A one-dimensional cluster A₃B with contact forces

The real line holds three bosons A of mass 3 and one particle B of mass 1. H = Σpᵢ²/2mᵢ + Σgᵢⱼδ(xᵢ − xⱼ) over six pairs (ħ = 1), where g(AA) = −1 and g(AB) = −4. Is A₃B stable, and where is the bottom E of its spectrum?

Decimal bounds, including those on the margin of stability, are rounded outwards (lower ones down, upper ones up). Percentages come from the printed bounds.

A pair of reduced mass μ has the cusp exp(−κ|x|), with κ = −μg: κ(AA) = 1 × 3/2 = 3/2 and κ(AB) = 4 × 3/4 = 3. So A₂ is bound at −½ × 3/2 × 1 = −3/4 and AB is bound at −½ × 3 × 4 = −6.

Hall–Post: the internal kinetic energy is the sum of the pairs' relative ones with weights (mᵢ + mⱼ)/10, and each weight divides that pair's energy. That gives E ≥ −3 × (3/4)/(3/5) − 3 × 6/(2/5) = −195/4 = −48.7500.

Barta: E is at least the least Hψ/ψ of any positive ψ. The product ψ of the six cusps cancels every δ, and decays in each gap at the rate a = Σκ of the pairs spanning it. With vᵢ = −∂ᵢ ln ψ/mᵢ, the two orderings up to reflection have
ordering | a | v | Hψ/ψ = −Σ½mv² | probability
AAAB | 6, 9, 9 | −2, −1, 0, 9 | −6 − 3/2 − 81/2 = −48 | 2/5
AABA | 6, 9, 6 | −2, −1, 3, 2 | −6 − 3/2 − 9/2 − 6 = −18 | 3/5
The least value, in AAAB, proves E ≥ −48. The probabilities go as 1/Πa, and averaging gives E ≤ −30.

The v need not be a gradient. Squaring ∂ᵢ + mᵢvᵢ proves E ≥ −max Σ½mv² whenever the separation speeds of two neighbours, before and after their exchange, add up to at least −2g: 2 for AA and 8 for AB. The optimum rounds to this, with v reversed and negated in mirror images.
ordering | v | Σ½mv²
AAAB | −1.81, −0.81, 0.19, 7.33 | 32.8169
AABA | −2.56, −1.56, 2.44, 3.3 | 32.7926
In AAAB, for instance, AA has 2 × 1 = 2 and AB has 7.14 + 0.86 = 8 with AABA. Hence E ≥ −32.8169.

For an upper bound, let the rate in a gap depend freely on the two groups that it separates: a = 7.3 for A–A₂B, 7.8 for B–A₃ and 9.9 for A₂–AB.
ordering | probability | v | Σ½mv² | contacts Σga
AAAB | 0.4834 | −73/30, −13/15, 0.7, 7.8 | 41.16 | −7.3 − 9.9 − 31.2 = −48.4
AABA | 0.5166 | −73/30, −13/15, 2.6, 73/30 | 22.27 | −7.3 − 39.6 − 29.2 = −76.1
The unrounded entries give E ≤ −31.3047, and sums of 3, 8 and 24 such functions, with identical particles told apart and then symmetrized, give −31.5714, −31.6895 and −31.7189 (1.5 s).

Against E ≤ −31.7189, relative gaps are 54% for Hall–Post, 51% for Barta and 3.4% for the unrounded v, whose bound is −32.8066 (9 ms). Uncertified, the optimum's multipliers (and the trial state) give probability 0.575 (0.510) to AAAB and 0.425 (0.490) to AABA, while ⟨δ⟩ is 3.64 (3.93) for AA and 4.56 (4.30) for AB.

The same bound on the fragments gives thresholds of at least −16.8534 for A + A₂B, −27/4 for A₂ + AB and −3 for B + A₃. So A₃B is stable, by at least 14.8655, or about 47% of |E|.